A ground-state bootstrap for a spin-½ chain with XYY, YYX, YXY, XZ and ZX terms

Each site n ∈ ℤ has a spin ½, with Pauli matrices Xₙ, Yₙ, Zₙ, and

H = Σₙ [XₙYₙ₊₁Yₙ₊₂ + YₙYₙ₊₁Xₙ₊₂ + 0.5 YₙXₙ₊₁Yₙ₊₂ + 1.5 (XₙZₙ₊₁ + ZₙXₙ₊₁)].

Without a trial state, bound ⟨YₙYₙ₊₁Xₙ₊₂⟩ and the energy per site, e, in every translation-invariant ground state.

Bounds are rounded outwards (lower ones down, upper ones up). Widths and percentages come from the printed bounds.

A ground state is stationary and no local operator A can lower its energy, so ⟨[H, A]⟩ = 0 and ⟨A†[H, A]⟩ ≥ 0. Here

[H, Xₙ] = 2i(1.5Xₙ₋₁Yₙ + 1.5YₙXₙ₊₁ − Xₙ₋₂Yₙ₋₁Zₙ − 0.5Yₙ₋₂Xₙ₋₁Zₙ − Xₙ₋₁ZₙYₙ₊₁ − Yₙ₋₁ZₙXₙ₊₁ − 0.5ZₙXₙ₊₁Yₙ₊₂ − ZₙYₙ₊₁Xₙ₊₂),
[H, Yₙ] = 2i(−1.5Xₙ₋₁Xₙ + 1.5Zₙ₋₁Zₙ − 1.5XₙXₙ₊₁ + 1.5ZₙZₙ₊₁ + Yₙ₋₂Yₙ₋₁Zₙ + 0.5Yₙ₋₁ZₙYₙ₊₁ + ZₙYₙ₊₁Yₙ₊₂),
[H, Zₙ] = 2i(−1.5Zₙ₋₁Yₙ − 1.5YₙZₙ₊₁ + Xₙ₋₂Yₙ₋₁Xₙ + 0.5Yₙ₋₂Xₙ₋₁Xₙ − Yₙ₋₂Yₙ₋₁Yₙ + Xₙ₋₁XₙYₙ₊₁ + Yₙ₋₁XₙXₙ₊₁ − 0.5Yₙ₋₁YₙYₙ₊₁ + 0.5XₙXₙ₊₁Yₙ₊₂ + XₙYₙ₊₁Xₙ₊₂ − YₙYₙ₊₁Yₙ₊₂).

A semidefinite program over locally translation-invariant density matrices on four spins gives only ⟨YₙYₙ₊₁Xₙ₊₂⟩ ≥ −0.708. Each line adds one equation, or the real part of one inequality, rescaled and with its strings translated to the origin. It was picked for its gain and brevity, from up to 12 violated ones tried at that step. Its value at the previous optimum and the program's new bound follow. Any last steps that gained almost nothing are left out.
- A = 2Y₁ + Y₂ − 2iZ₁Z₂: ⟨66X₁Z₂ + 36Y₁Y₂ + 66Z₁X₂ + 36Z₁Z₃ + 26X₁Y₂Y₃ + 13Y₁X₂Y₃ + 26Y₁Y₂X₃ + 16Y₁Y₂Z₄ + 8Z₁Y₃Y₄⟩ ≤ −36 (was −18.38), and now ⟨YₙYₙ₊₁Xₙ₊₂⟩ ≥ −0.703.
- A = Y₁X₂: ⟨3X₁ + 2Z₁X₂ + 2X₁Z₃ + 3X₁X₂X₃ − 3Y₁Y₂X₃ − 3Z₁Z₂X₃ − 2Y₁Y₂Z₃X₄ + Y₁Z₂X₃Y₄ + 2Y₁Z₂Y₃X₄⟩ = 0 (was 1.91), and now ⟨YₙYₙ₊₁Xₙ₊₂⟩ ≥ −0.698.
- A = Y₁: ⟨6X₁X₂ − 6Z₁Z₂ − 2Y₁Y₂Z₃ − Y₁Z₂Y₃ − 2Z₁Y₂Y₃⟩ = 0 (was 2.57), and now ⟨YₙYₙ₊₁Xₙ₊₂⟩ ≥ −0.651.

Starting afresh from ⟨YₙYₙ₊₁Xₙ₊₂⟩ ≤ 0.708:
- A = 2X₁ − iY₁X₂: ⟨15X₁Z₂ + 21Z₁X₂ + 12X₁X₃ + 8X₁X₂Z₃ + 18X₁Y₂Y₃ + 8X₁Z₂X₃ + 9Y₁X₂Y₃ + 22Y₁Y₂X₃⟩ ≤ −12 (was 15.56), and now ⟨YₙYₙ₊₁Xₙ₊₂⟩ ≤ 0.464.
- A = Y₁X₂: ⟨3X₁ + 2Z₁X₂ + 2X₁Z₃ + 3X₁X₂X₃ − 3Y₁Y₂X₃ − 3Z₁Z₂X₃ − 2Y₁Y₂Z₃X₄ + Y₁Z₂X₃Y₄ + 2Y₁Z₂Y₃X₄⟩ = 0 (was −1.71), and now ⟨YₙYₙ₊₁Xₙ₊₂⟩ ≤ 0.437.
- A = Y₁ + Y₂ − 2iZ₁Z₂: ⟨21X₁Z₂ + 12Y₁Y₂ + 21Z₁X₂ + 12Z₁Z₃ + 10X₁Y₂Y₃ + 5Y₁X₂Y₃ + 10Y₁Y₂X₃ + 4Y₁Y₂Z₄ + 4Z₁Y₃Y₄⟩ ≤ −12 (was −7.01), and now ⟨YₙYₙ₊₁Xₙ₊₂⟩ ≤ 0.409.
- A = Y₁: ⟨6X₁X₂ − 6Z₁Z₂ − 2Y₁Y₂Z₃ − Y₁Z₂Y₃ − 2Z₁Y₂Y₃⟩ = 0 (was 1.72), and now ⟨YₙYₙ₊₁Xₙ₊₂⟩ ≤ 0.394.

Starting afresh from e ≤ 2.710:
- A = X₁ − iY₁X₂: ⟨6X₁Z₂ + 12Z₁X₂ + 6X₁X₃ + 4X₁X₂Z₃ + 6X₁Y₂Y₃ + 4X₁Z₂X₃ + 3Y₁X₂Y₃ + 10Y₁Y₂X₃⟩ ≤ −6 (was 23.22), and now e ≤ 0.349.
- A = 3X₁Y₂ + Y₁Z₂: ⟨90X₁Z₂ − 18Y₁Y₂ + 30Z₁X₂ − 18X₁X₃ − 18Z₁Z₃ − 12X₁X₂Z₃ + 58X₁Y₂Y₃ − 12X₁Z₂X₃ + 11Y₁X₂Y₃ + 26Y₁Y₂X₃ − 12Z₁Y₃Y₄⟩ ≤ 0 (was 47.78), and now e ≤ 0.149.
- A = 2Y₁ + Y₂ − 2iZ₁Z₂: ⟨66X₁Z₂ + 36Y₁Y₂ + 66Z₁X₂ + 36Z₁Z₃ + 26X₁Y₂Y₃ + 13Y₁X₂Y₃ + 26Y₁Y₂X₃ + 16Y₁Y₂Z₄ + 8Z₁Y₃Y₄⟩ ≤ −36 (was 57.61), and now e ≤ −0.292.

The state may be averaged over complex conjugation and over the Pauli strings that commute with H, which settles many equations. With the remaining ones that fit the window (for single strings A within it), and the inequalities of all A on k adjacent spins, the bounds are as follows. Widths are those of e, relative to the estimate |e| ≈ 2.62511 from the trial state below.

spins | k | equations | ⟨YₙYₙ₊₁Xₙ₊₂⟩ | e | width / |e| | time
3 | 1 | 1 | −1 to 1 | −3.589 to 0.001 | 137% | 0.06 s
4 | 2 | 5 | −0.621 to 0.211 | −2.710 to −0.858 | 71% | 0.1 s
5 | 3 | 22 | −0.493 to −0.035 | −2.697 to −1.571 | 43% | 2 s
6 | 3 | 92 | −0.464 to −0.073 | −2.647 to −1.647 | 38% | 27 s

A matrix-product state of bond dimension 32 has ⟨YₙYₙ₊₁Xₙ₊₂⟩ = −0.4287 and proves e ≤ −2.62511. On five spins:

conditions | ⟨YₙYₙ₊₁Xₙ₊₂⟩
equations only | −0.565 to 0.565
equations, k = 1 | −0.565 to 0.508
equations, k = 2 | −0.527 to 0.143
equations, k = 3 | −0.493 to −0.035
e ≤ −2.62511 only | −0.495 to −0.343
equations, k = 3, e ≤ −2.62511 | −0.471 to −0.372

The interval from commutators, of width 0.458, is 3.0 times wider than the one from the trial energy, of width 0.152. On five spins positivity alone gives e ≥ −2.697, and commutators add nothing to these digits. Without a trial state, the best bounds are −0.464 ≤ ⟨YₙYₙ₊₁Xₙ₊₂⟩ ≤ −0.073 and −2.647 ≤ e ≤ −1.647. They come from the first table's row for six spins. The programs' certificates are not printed.